A particle in a wavy disc with the harmonics 4 and 6

A hard wall follows (0.6ρ cos t, ρ sin t), with ρ = 1 + 0.05 cos 4t + 0.02 cos 6t. Bound the lowest eigenvalue λ of the continuum −∇² inside.

Bounds, including those on the sums u and v, are rounded outwards (lower ones down, upper ones up). Percentages come from the printed bounds.

The area is 0.60087π, so Faber–Krahn gives λ ≥ 9.624. In polar coordinates, these two sums solve −∇²ψ = k²ψ exactly, for k = 3.27 and 3.33:

u = J₀(3.27r) − 0.54 J₂(3.27r) cos 2θ + 1.1 J₄(3.27r) cos 4θ + 4.6 J₆(3.27r) cos 6θ
v = J₀(3.33r) − 0.53 J₂(3.33r) cos 2θ + 1.1 J₄(3.33r) cos 4θ + 4.2 J₆(3.33r) cos 6θ

Along the part of the wall that symmetry doesn't repeat, with each term rounded to three decimals and left out if that gives zero:

t | r, θ | u on the wall | v on the wall
0° | 0.642, 0.0° | 0.167 − 0.202 + 0.044 + 0.007 = 0.016 | 0.145 − 0.203 + 0.047 + 0.007 = −0.004
7.5° | 0.644, 12.4° | 0.163 − 0.184 + 0.029 + 0.002 = 0.010 | 0.141 − 0.185 + 0.031 + 0.002 = −0.011
15° | 0.651, 24.1° | 0.151 − 0.137 − 0.005 − 0.006 = 0.003 | 0.129 − 0.137 − 0.005 − 0.006 = −0.019
22.5° | 0.664, 34.6° | 0.126 − 0.075 − 0.037 − 0.008 = 0.006 | 0.104 − 0.075 − 0.040 − 0.008 = −0.019
30° | 0.689, 43.9° | 0.082 − 0.008 − 0.057 − 0.001 = 0.016 | 0.059 − 0.008 − 0.060 − 0.001 = −0.010
37.5° | 0.728, 52.0° | 0.012 + 0.056 − 0.061 + 0.010 = 0.017 | −0.011 + 0.056 − 0.065 + 0.010 = −0.010
45° | 0.783, 59.0° | −0.079 + 0.115 − 0.049 + 0.022 = 0.009 | −0.101 + 0.115 − 0.052 + 0.022 = −0.016
52.5° | 0.848, 65.3° | −0.174 + 0.167 − 0.018 + 0.029 = 0.004 | −0.195 + 0.165 − 0.019 + 0.029 = −0.020
60° | 0.912, 70.9° | −0.254 + 0.206 + 0.033 + 0.021 = 0.006 | −0.272 + 0.203 + 0.035 + 0.021 = −0.013
67.5° | 0.965, 76.0° | −0.309 + 0.231 + 0.095 − 0.007 = 0.010 | −0.324 + 0.226 + 0.100 − 0.008 = −0.006
75° | 1.003, 80.9° | −0.340 + 0.246 + 0.151 − 0.048 = 0.009 | −0.353 + 0.239 + 0.159 − 0.048 = −0.003
82.5° | 1.024, 85.5° | −0.354 + 0.253 + 0.190 − 0.083 = 0.006 | −0.366 + 0.245 + 0.199 − 0.083 = −0.005
90° | 1.030, 90.0° | −0.358 + 0.255 + 0.203 − 0.096 = 0.004 | −0.369 + 0.247 + 0.213 − 0.096 = −0.005

A fine grid with a bound on the second derivative proves u ≥ 0.0022 and v ≤ −0.0027 on the whole wall. As v(0) = 1, a nodal domain of v lies inside, so λ ≤ 3.33² = 11.0889. If u were negative somewhere inside, that nodal domain would have the level 3.27², and so by Faber–Krahn an area of at least 0.5408π. For r ≤ 0.25, |Jₘ(x)| ≤ (x/2)ᵐ/m! gives u ≥ J₀(0.8175) − 0.047 > 0. The remaining area 0.53837π is too small. So u is positive, and by Barta λ ≥ 3.27² = 10.6929. Linear programs for the coefficients, which must leave a margin for the gaps in the grid, give:

highest order | lower | upper | gap/upper | time
0 | 5.4 | 14.1 | 62% | 0.2 s
2 | 9.5 | 12.1 | 21% | 0.4 s
4 | 10.54 | 11.26 | 6.4% | 0.5 s
8 | 10.76 | 10.97 | 1.9% | 0.6 s
14 | 10.847 | 10.878 | 0.28% | 0.5 s
22 | 10.857 | 10.868 | 0.10% | 1.0 s
34 | 10.8578 | 10.8665 | 0.080% | 1.3 s

The best lower bound, 10.8578, beats Faber–Krahn by 13%.